Counting the bound states of the well e^(−√r)

In the continuum in three dimensions, H = −∇² + V(r) (ħ = 1, mass ½), with V(r) = −20e^(−√r). For E = 0, −0.4 and −1.2, limit the number N(ℓ) of levels below E with angular momentum ℓ, and the total Σ(2ℓ + 1)N(ℓ).

Limits and their constants are rounded outwards to the digits shown (lower ones down, upper ones up), before being turned into whole counts. The tables' limits and the percentages come from the printed numbers.

In t = ln r, N(ℓ) counts the levels of −d²/dt² − q below −λ², where λ = ℓ + ½ and q = r²(E − V). At E = 0, q = 20r²e^(−√r), which peaks at r ≈ 16. As q ≤ 93.78 ≤ 10.5², only ℓ ≤ 9 can count (Hardy). Each nodal interval needs its own share of ∫q₊^p dt, where q₊ = max(q, 0) (Bargmann for p = 1, otherwise Glaser–Martin–Grosse–Thirring):
∫q₊ dt = 240, times 1/2, gives N ≤ 120.0/λ
∫q₊² dt = 15750, times 3/16, gives N ≤ 2954/λ³
∫q₊⁴ dt = 399070546875/4096 ≈ 9.7429×10⁷, times 945/8192, gives N ≤ 11240000/λ⁷
∫√q₊ dt = 16√5 ≈ 35.777, times 2/π, gives N ≤ 22.78, as V is monotonic (Calogero–Cohn)
Solvable wells in t, with y ∝ r^b, give both limits. Pöschl and Teller's c + Ay/(1 + y)² has ⌈(√(A + b²/4) − 2√(λ² − c))/b − ½⌉ levels. A negative count means none. Interval arithmetic proves:
(a) Aimed at ℓ = 6, y = r/15 allows q ≥ −78.73 + 680y/(1 + y)², so N ≥ ⌈25.581 − 2√(λ² + 78.73)⌉.
(b) Aimed at ℓ = 0, y = (r/12)^(3/2) allows q ≥ −5.48 + 348y/(1 + y)², so N ≥ ⌈11.946 − 4√(λ² + 5.48)/3⌉.
(c) Aimed at ℓ = 6, y = (r/15)^(3/2) allows q ≤ 3.88 + 372y/(1 + y)², so N ≤ ⌈12.368 − 4√(λ² − 3.88)/3⌉ for λ² > 3.88.
(d) Aimed at ℓ = 0, y = (r/14)^(3/2) allows q ≤ 440y/(1 + y)², so N ≤ ⌈13.494 − 4λ/3⌉.
The table has the three integral limits that depend on λ, which are to be rounded down, and the lettered ones, which are to be rounded up. Then come the range that all the limits prove, Calogero and Cohn's included, and the true N from a validated node count.
ℓ | p=1 | p=2 | p=4 | (a) | (b) | (c) | (d) | proved | N
0 | 240 | 23700 | 1440000000 | 7.80 | 8.75 | none | 12.83 | 9–13 | 11
1 | 80.0 | 876 | 658000 | 7.58 | 8.23 | none | 11.50 | 9–12 | 10
2 | 48.0 | 190 | 18500 | 7.14 | 7.37 | 10.32 | 10.17 | 8–11 | 9
3 | 34.3 | 68.9 | 1750 | 6.50 | 6.33 | 8.52 | 8.83 | 7–9 | 8
4 | 26.7 | 32.5 | 301 | 5.68 | 5.18 | 6.98 | 7.50 | 6–7 | 7
5 | 21.9 | 17.8 | 73.9 | 4.70 | 3.97 | 5.53 | 6.17 | 5–6 | 6
6 | 18.5 | 10.8 | 22.93 | 3.58 | 2.73 | 4.11 | 4.83 | 4–5 | 4
7 | 16.0 | 7.01 | 8.43 | 2.34 | 1.47 | 2.72 | 3.50 | 3 | 3
8 | 14.2 | 4.82 | 3.51 | 1.006 | 0.19 | 1.35 | 2.17 | 2 | 2
9 | 12.7 | 3.45 | 1.61 | −0.42 | −1.10 | −0.02 | 0.83 | 0 | 0
The total, 402, is bracketed by 9 + 27 + 40 + 49 + 54 + 55 + 52 + 45 + 34 = 365 and 13 + 36 + 55 + 63 + 63 + 66 + 65 + 45 + 34 = 440. For ℓ ≤ 9, Bargmann alone allows 2363, and all the integrals 1042. Numerically, as λ rises from ½, N drops at λ ≈ 1.14, 2.15, 3.08, 3.95, 4.79, 5.59, 6.38, 7.14, 7.88, 8.62 and 9.33. These have Σλ ≈ 60.05 and Σλ³ ≈ 2953, which are 50% and 99.97% of their Lieb–Thirring limits, 120.0 and 2954.

At E = −0.4, q = 20r²e^(−√r) − 0.4r², which peaks at r ≈ 7.6 and vanishes at 15.3. As q ≤ 50.25 ≤ 7.5², only ℓ ≤ 6 can count. The integrals are about 84.955, 2989.4, 5323700 and 17.435, so N ≤ 42.48/λ, 560.6/λ³, 614200/λ⁷ and 11.10.
Morse's c + A(2y − y²) has ⌈(√A − √(λ² − c))/|b| − ½⌉ levels.
(a) Aimed at ℓ = 4, y = r/7.6 allows q ≥ −9.22 + 59(2y − y²), so N ≥ ⌈7.181 − √(λ² + 9.22)⌉.
(b) Aimed at ℓ = 0, y = (r/8.1)^(5/4) allows q ≥ −0.63 + 49(2y − y²), so N ≥ ⌈5.100 − 4√(λ² + 0.63)/5⌉.
(c) Aimed at ℓ = 4, y = (r/6.7)^(5/2) allows q ≤ 10.95 + 172y/(1 + y)², so N ≤ ⌈4.770 − 4√(λ² − 10.95)/5⌉ for λ² > 10.95.
(d) Aimed at ℓ = 0, y = (r/5.3)² allows q ≤ 0.22 + 260y/(1 + y)², so N ≤ ⌈7.578 − √(λ² − 0.22)⌉.
ℓ | p=1 | p=2 | p=4 | (a) | (b) | (c) | (d) | proved | N
0 | 84.96 | 4490 | 78700000 | 4.10 | 4.34 | none | 7.41 | 5–8 | 5
1 | 28.4 | 167 | 36000 | 3.79 | 3.74 | none | 6.16 | 4–7 | 5
2 | 16.992 | 35.9 | 1010 | 3.24 | 3.001 | none | 5.13 | 4–6 | 4
3 | 12.2 | 13.1 | 95.5 | 2.54 | 2.22 | 3.86 | 4.11 | 3–4 | 3
4 | 9.44 | 6.16 | 16.5 | 1.75 | 1.44 | 2.34 | 3.11 | 2–3 | 2
5 | 7.73 | 3.37 | 4.04 | 0.89 | 0.65 | 1.26 | 2.10 | 1–2 | 1
6 | 6.54 | 2.05 | 1.26 | 0.006 | −0.14 | 0.30 | 1.10 | 1 | 1
The total, 103, is bracketed by 5 + 12 + 20 + 21 + 18 + 11 + 13 = 100 and 8 + 21 + 30 + 28 + 27 + 22 + 13 = 149.

At E = −1.2, q = 20r²e^(−√r) − 1.2r², which peaks at r ≈ 4.3 and vanishes at 7.92. As q ≤ 24.31 ≤ 5.5², only ℓ ≤ 4 can count. The integrals are about 37.0604, 623.75, 258130 and 11.114, so N ≤ 18.54/λ, 117.0/λ³, 29780/λ⁷ and 7.08.
(a) Aimed at ℓ = 3, y = r/4.3 allows q ≥ −10.77 + 35(2y − y²), so N ≥ ⌈5.416 − √(λ² + 10.77)⌉.
(b) Aimed at ℓ = 0, y = (r/4.3)^(5/4) allows q ≥ −1.28 + 25(2y − y²), so N ≥ ⌈3.500 − 4√(λ² + 1.28)/5⌉.
(c) Aimed at ℓ = 3, y = (r/3.9)³ allows q ≤ 7.02 + 76y/(1 + y)², so N ≤ ⌈2.449 − 2√(λ² − 7.02)/3⌉ for λ² > 7.02.
(d) Aimed at ℓ = 0, y = r/4.7 allows q ≤ 25(2y − y²), so N ≤ ⌈4.500 − λ⌉.
ℓ | p=1 | p=2 | p=4 | (a) | (b) | (c) | (d) | proved | N
0 | 37.1 | 936 | 3820000 | 2.09 | 2.51 | none | 4.00 | 3–4 | 3
1 | 12.4 | 34.7 | 1750 | 1.80 | 1.99 | none | 3.00 | 2–3 | 3
2 | 7.42 | 7.49 | 48.8 | 1.29 | 1.30 | none | 2.00 | 2 | 2
3 | 5.30 | 2.73 | 4.63 | 0.61 | 0.55 | 0.93 | 1.00 | 1 | 1
4 | 4.12 | 1.29 | 0.80 | −0.16 | −0.22 | 0.03 | 0.00 | 0 | 0
The total, 29, is bracketed by 3 + 6 + 10 + 7 = 26 and 4 + 9 + 10 + 7 = 30.